Ground-state bootstrap of coupled anharmonic modes

On the whole of ℝ², with ħ = 1, H = ½(p_x² + p_y²) + V and
  V = 0.5x⁴ + 2y² + y⁴ + 0.5x²y + 0.1x³y − 0.5xy.
Bound the ground energy E₀ on both sides.

Bounds, including derived ones, are rounded outwards (lower ones down, upper ones up). Widths, growth factors and percentages come from the printed numbers, and keep two significant digits.

The partial derivatives of V are
  V_x = 2x³ + 0.3x²y + xy − 0.5y
  V_y = 0.1x³ + 4y³ + 0.5x² − 0.5x + 4y
Stationarity, ⟨[H, O]⟩ = 0, gives
  O = xp_x: ⟨p_x²⟩ = 2⟨x⁴⟩ + 0.3⟨x³y⟩ + ⟨x²y⟩ − 0.5⟨xy⟩
  O = yp_y: ⟨p_y²⟩ = 0.1⟨x³y⟩ + 4⟨y⁴⟩ + 0.5⟨x²y⟩ − 0.5⟨xy⟩ + 4⟨y²⟩
  O = p_x: 2⟨x³⟩ + 0.3⟨x²y⟩ + ⟨xy⟩ − 0.5⟨y⟩ = 0
  O = p_y: 0.1⟨x³⟩ + 4⟨y³⟩ + 0.5⟨x²⟩ − 0.5⟨x⟩ + 4⟨y⟩ = 0
So E₀ = ⟨ε⟩, with ε = 1.5x⁴ + 0.3x³y + 3y⁴ + 1.25x²y − xy + 4y².

Every state has ⟨O†O⟩ ≥ 0, and the ground state also has ⟨O†[H, O]⟩ ≥ 0, as O cannot lower its energy. For O = ∂_x + W, with a polynomial W, these are ⟨P⟩ ≥ 0 and ⟨N⟩ ≥ 0, where
  P = xV_x + W² − W_x, N = ½V_xx − 2WV_x + 0.5|∇W|², and likewise in the other variables.

From below:
  O = ∂_x + x − 0.1y − 0.1y²: P₁ = 2x⁴ + 0.3x³y + 0.01y⁴ + x²y − 0.2xy² + 0.02y³ + x² − 0.7xy + 0.01y² − 1
  O = ∂_y − 0.1x + 2.2y + 0.2x² − 0.1y²: P₂ = 0.04x⁴ + 0.1x³y − 0.04x²y² + 4.01y⁴ − 0.04x³ + 1.38x²y + 0.02xy² − 0.44y³ + 0.01x² − 0.94xy + 8.84y² + 0.2y − 2.2
  ε − 0.5P₁ − 0.5P₂ = 0.48x⁴ + 0.1x³y + 0.02x²y² + 0.99y⁴ + 0.02x³ + 0.06x²y + 0.09xy² + 0.21y³ − 0.505x² − 0.18xy − 0.425y² − 0.1y + 1.6
This equals 1.34 + vᵀGv, where the positive pivots of G's Gaussian elimination show that it is a sum of squares:
  v = (y², xy, x², y, x, 1), G = [0.99, 0, −0.05, 0.105, 0.004, −0.25; 0, 0.12, 0.05, 0.041, 0, −0.06; −0.05, 0.05, 0.48, 0.03, 0.01, −0.27; 0.105, 0.041, 0.03, 0.075, −0.03, −0.05; 0.004, 0, 0.01, −0.03, 0.035, 0; −0.25, −0.06, −0.27, −0.05, 0, 0.26], pivots ≈ 0.99, 0.12, 0.46, 0.049, 0.015, 0.012
Hence E₀ ≥ 1.34.

From above:
  O = ∂_x + 2.1x: N₃ = −8.4x⁴ − 1.26x³y − 4.2x²y + 3x² + 2.4xy + 0.5y + 2.205
  O = ∂_y + 2.7y: N₄ = −0.54x³y − 21.6y⁴ − 2.7x²y + 2.7xy − 15.6y² + 5.645
  −ε − 0.23N₃ − 0.21N₄ − 0.02V_y = 0.432x⁴ + 0.1032x³y + 1.536y⁴ − 0.002x³ + 0.283x²y − 0.08y³ − 0.7x² − 0.119xy − 0.724y² + 0.01x − 0.195y − 1.6926
This equals −2.11 + vᵀGv:
  v = (y², xy, x², y, x, 1), G = [1.536, 0, −0.02, −0.04, −0.0146, −0.396; 0, 0.04, 0.0516, 0.0146, 0.00724, −0.0513; −0.02, 0.0516, 0.432, 0.13426, −0.001, −0.355; −0.04, 0.0146, 0.13426, 0.068, −0.0082, −0.0975; −0.0146, 0.00724, −0.001, −0.0082, 0.01, 0.005; −0.396, −0.0513, −0.355, −0.0975, 0.005, 0.4174], pivots ≈ 1.5, 0.040, 0.37, 0.025, 0.0058, 0.011
Hence E₀ ≤ 2.11.

Give weight 1 to x and y and weight 2 to each momentum. Both conditions, for all O up to a total weight, and stationarity, for products of two such O, form a semidefinite program in the moments. Its least and greatest ⟨H⟩ bound E₀, and its duals are checked exactly. The width between the bounds is relative to the zero-point energy, E₀ − min V ≈ 1.67.

constraints | free moments | lower | upper | width | seconds
⟨V⟩ with position moments only | 14 | −0.0011 | none | — | 0.01
weight 2, without ⟨O†[H, O]⟩ ≥ 0 | 11 | 1.41 | none | — | 0.02
weight 2 (8 operators) | 17 | 1.41 | 2.06 | 0.39 | 0.03
weight 3 (16 operators) | 35 | 1.6621 | 1.689 | 0.016 | 0.07
weight 4 (30 operators) | 52 | 1.6642014 | 1.66460 | 2.4×10⁻⁴ | 0.4
weight 5 (50 operators) | 85 | 1.66421111 | 1.66421168 | 3.4×10⁻⁷ | 2
weight 6 (80 operators) | 115 | 1.66421112 | 1.66421114 | 1.2×10⁻⁸ | 10

Trial states give E₀ ≤ 1.6695 (Hartree product) and E₀ ≤ 1.66421113 (44 oscillator states a variable). The bootstrap's upper bound passes the first at weight 4.

With constraints left out at weight 4, each bound's distance from the opposite end of the best interval, [1.66421112, 1.66421113], grows by the factor in brackets:

restriction | lower | upper
no O above weight 2 mixes variables | 1.66401 (×21) | 1.6679 (×9.5)
⟨O†[H, O]⟩ ≥ 0 only to weight 3, stationarity kept | 1.6622 (×210) | 1.689 (×64)
⟨O†O⟩ only to weight 3 | 1.6624 (×190) | 1.6718 (×20)
no O of weight 4 acts on x | 1.6625 (×180) | 1.684 (×51)
no O of weight 4 acts on y | 1.66390 (×32) | 1.6694 (×13)

The same constraints bound other means. The further columns are uncertified.

mean of | certified at weight 4 | a loose optimum at weight 2, without ⟨O†[H, O]⟩ ≥ 0 | Hartree product state
x | [−0.01220, −0.01157] | −0.015 | −0.0064
y | [−0.03004, −0.02992] | −0.039 | −0.030
x² | [0.3660, 0.3672] | 0.51 | 0.36
y² | [0.20172, 0.20178] | 0.23 | 0.20
xy | [0.01596, 0.01608] | 0.034 | 0.00019
x⁴ | [0.36271, 0.36295] | 0.26 | 0.36
p_x² | [0.70260, 0.70308] | 0.49 | 0.70

The variance of y is at least 0.2, so the dipole sum rule makes its polarizability at least 4 × 0.2² ≥ 0.160. A Gaussian with variances 0.35 and 0.2, centred at (−0.01, −0.03), gives E₀ ≤ 1.6836, above the best upper bound by 1.2% of the zero-point energy. The harmonic approximation min V + ½Σω, with min V ≈ −0.0011 and ω ≈ 0.41, 2.04, gives 1.2239, which is provably too low.